Young-diagram inequalities for an SU(3) strip with three sites, three squares and six pentagons per cell

For each n ∈ ℤ, the sites aₙ, bₙ and cₙ have three states (colours), P swaps two sites, and

H = Σₙ [−4 [P(aₙ, bₙ) + P(aₙ, cₙ) + P(cₙ, aₙ₊₂) + P(cₙ, cₙ₊₁)] + P(aₙ, bₙ₊₁) + P(bₙ, aₙ₊₁)].

Bound the ground-state energy per cell, e, in exact rationals.

Bounds and percentage ranges are rounded outwards (lower ends down, upper ends up), but values after ≈ are rounded to the nearest. The gap and percentages come from the printed bounds.

Averaged over n, let x = ⟨P(aₙ, bₙ)⟩, y = ⟨P(aₙ, cₙ) + P(cₙ, aₙ₊₂)⟩/2, z = ⟨P(aₙ, bₙ₊₁) + P(bₙ, aₙ₊₁)⟩/2 and u = ⟨P(cₙ, cₙ₊₁)⟩, so that e = −4x − 8y + 2z − 4u. A block here is two groups of sites, with one coupling inside each and one between them. The sum P(A) of all swaps in a group equals Σ(column − row) over the boxes of its Young diagram, which has at most three rows and is written by row lengths. The swaps across are P(A; B) = P(A ∪ B) − P(A) − P(B), and α⊗β → γ gives the diagrams of A, B and A ∪ B. A block's lowest level, averaged over its images under the lattice's symmetries, is a linear inequality on the means, and a linear program combines these.

Single bonds give x ≤ 1, y ≤ 1, z ≥ −1 and u ≤ 1, so e ≥ −4 − 8 − 2 − 4 = −18. Such blocks of three, four, five or six gain nothing in x, y, z and u alone.

Bring in the uncoupled p = ⟨P(bₙ, cₙ) + P(cₙ, bₙ₊₂)⟩/2 and q = ⟨P(cₙ, aₙ₊₁)⟩, which must cancel in the end:
- −2P(b₁, c₁; a₁) + P(b₁, c₁) is least for [11]⊗[1] → [21], at −2(0 + 1) + (−1) = −3, tied with [2]⊗[1] → [3], so −2x − 2y + p ≥ −3.
- −2P(c₁, a₂; c₂) + P(c₁, a₂) is least for [11]⊗[1] → [21], at −2(0 + 1) + (−1) = −3, tied with [2]⊗[1] → [3], so −2y − 2u + q ≥ −3.
- −2P(b₁, a₂; c₁) + P(b₁, a₂) is least for [11]⊗[1] → [21], at −2(0 + 1) + (−1) = −3, tied with [2]⊗[1] → [3], so z − 2p − 2q ≥ −3.
Then e = 2(−2x − 2y + p) + 2(−2y − 2u + q) + z + (z − 2p − 2q) ≥ −6 − 6 − 1 − 3 = −16. An optimal point is x = 1, y = 3/4, z = −1, u = 1, p = 1/2, q = 1/2.

Bring in the uncoupled r = ⟨P(aₙ, aₙ₊₂)⟩, which must cancel in the end:
- −2P(a₁, a₃; c₁) + P(a₁, a₃) is least for [11]⊗[1] → [21], at −2(0 + 1) + (−1) = −3, tied with [2]⊗[1] → [3], so −4y + r ≥ −3.
- 2P(a₁, a₃; b₂) − P(a₁, a₃) is least for [11]⊗[1] → [111], at 2(−3 + 1) − (−1) = −3, tied with [2]⊗[1] → [21], so 4z − r ≥ −3.
Then e = −(4/7)x + (12/7)(−2x − 2y + p) + (12/7)(−2y − 2u + q) + (2/7)(−4y + r) + (6/7)(z − 2p − 2q) + (2/7)(4z − r) − (4/7)u ≥ −4/7 − 36/7 − 36/7 − 6/7 − 18/7 − 6/7 − 4/7 = −110/7 ≈ −15.7143. An optimal point is x = 1, y = 11/14, z = −5/7, u = 1, p = 4/7, q = 4/7, r = 1/7.

All two-group blocks of up to six among nine consecutive sites (ordered a₁, b₁, c₁, a₂, …), with 18 unknowns, give e ≥ −31/2 = −15.5 from 7 inequalities, a separate certificate that is not printed. The uncoupled p, q and r were picked with hindsight, by trying subsets of the means in this program's certificate.

From above, take products of antisymmetrized blocks. A swap is −1 inside one, and between blocks its mean is the chance of equal colours. Periods of 1, 2, 3 and 4 cells were searched.
- Single sites, repeated every cell: give colour 1 to a₁, b₁, c₁. Then x = 1, y = 1, z = 1 and u = 1, so e ≤ −14.
- Pairs: nothing lower was found.
- Up to three sites: nothing lower was found.

Numerically, weighted clusters of 9 sites certify e ≥ −14.888 (1 s for the best cluster tried), and a matrix-product state of bond dimension 32 certifies e ≤ −14.648 (6 s). The gap between the rational bounds −31/2 (from all two-group blocks) and −14 is 1.50, about 15% of the best upper bound's depth below the infinite-temperature energy of −14/3. By the numerical bounds, the rational lower bound's own error is 40 to 57% of that gap.

The matrix-product state has x = 0.919, y = 0.921, z = 0.066, u = 0.934, p = 0.706, q = 0.729 and r = 0.964 (uncertified). Its excess over −110/7 is the sum of each inequality's slack times its multiplier:

inequality | slack | multiplier | product
x ≤ 1 | 0.081 | 4/7 | 0.046
−2x − 2y + p ≥ −3 | 0.026 | 12/7 | 0.045
−2y − 2u + q ≥ −3 | 0.019 | 12/7 | 0.033
−4y + r ≥ −3 | 0.280 | 2/7 | 0.080
z − 2p − 2q ≥ −3 | 0.196 | 6/7 | 0.168
4z − r ≥ −3 | 2.300 | 2/7 | 0.657
u ≤ 1 | 0.066 | 4/7 | 0.038

These products, from the rounded means, add up to 1.067.